Casimir bounds for spins 1/2 and 2 on a 6-site fragment of the face-centred cubic lattice

Sites 1, 2, 3, 4 have spin s = 2; sites 5, 6 have spin s = 1/2. H = Σ J Sᵢ·Sⱼ over 7 bonds:
J = 2 on 1–5, 2–5, 3–5, 4–5
J = −1 on 1–3, 2–4, 5–6
Bound E₀, the lowest of its 2500 energies, by splitting H into solvable pieces.

Bounds are rounded outwards (lower ones down, upper ones up). Gaps come from the printed bounds.

If H is a sum of pieces, E₀ is at least the sum of their lowest eigenvalues. S(A) sums the spins on the sites A, so S(A)² = Σ s(s+1) + 2Σ Sᵢ·Sⱼ. Two such spins of sizes a and b, coupled to c (written a ⊗ b → c), have S(A)·S(B) = [c(c+1) − a(a+1) − b(b+1)]/2. Images are under the 8 symmetries generated by (2 4) and (1 2)(3 4).

Minimizing each bond, E₀ ≥ −2×2×2 − 4×2×(1/2)×(2 + 1) − (1/2)×(1/2) = −20.25. That would need S₅·S(1,2,3,4) = −4×1.5 = −6, below its minimum −4.5.

A star is a site with some of its neighbours. A linear program shares the couplings among stars:
  2 S₅·S(1,2,3,4) ≥ −2×(1/2)×(8 + 1) = −9
  −S₁·S₃ ≥ −2×2 = −4; likewise S₂·S₄
  −S₅·S₆ ≥ −(1/2)×(1/2) = −0.25
So E₀ ≥ −9 − 2×4 − 0.25 = −17.25.

Any state's mean energy bounds E₀ from above. A collinear state with 5, 6 down satisfies every bond and gives −2×4 − 4×2 − 0.25 = −16.25. In a coupled state Sᵢ acts as gᵢS(A) (projection theorem), with g = 1 at first. Joining A to B adds the energy K times the product S(A)·S(B), where K = Σ J gᵢgⱼ over the bonds between them:
  Align S(1,2,3,4) to 8: g = 1/4, inner bonds −2×1×4 = −8.
  Align S(5,6) to 1: g = 1/2, inner bonds −1×0.25 = −0.25.
  S(1,2,3,4) with S(5,6), 8 ⊗ 1 → 7: product (56 − 72 − 2)/2 = −9, K = 4×2×(1/4)×(1/2) = 1, energy −9.
So E₀ ≤ −8 − 0.25 − 9 = −17.25, with S = 7.

method | certified E₀ | relative gap to −17.250
7 bonds | ≥ −20.250 | 17%
+ 30 stars | ≥ −17.250 | 0
SDP, ⟨O†O⟩ ≥ 0 for O linear in the spins (5 moments, <0.1 s) | ≥ −29.721 | 72%
SDP, O quadratic (24 moments, <0.1 s) | ≥ −17.25001 | <0.001%
collinear | ≤ −16.250 | 5.8%
coupled | ≤ −17.250 | 0

The bounds meet: E₀ = −17.25 exactly, and the coupled state minimizes every piece of the last split at once.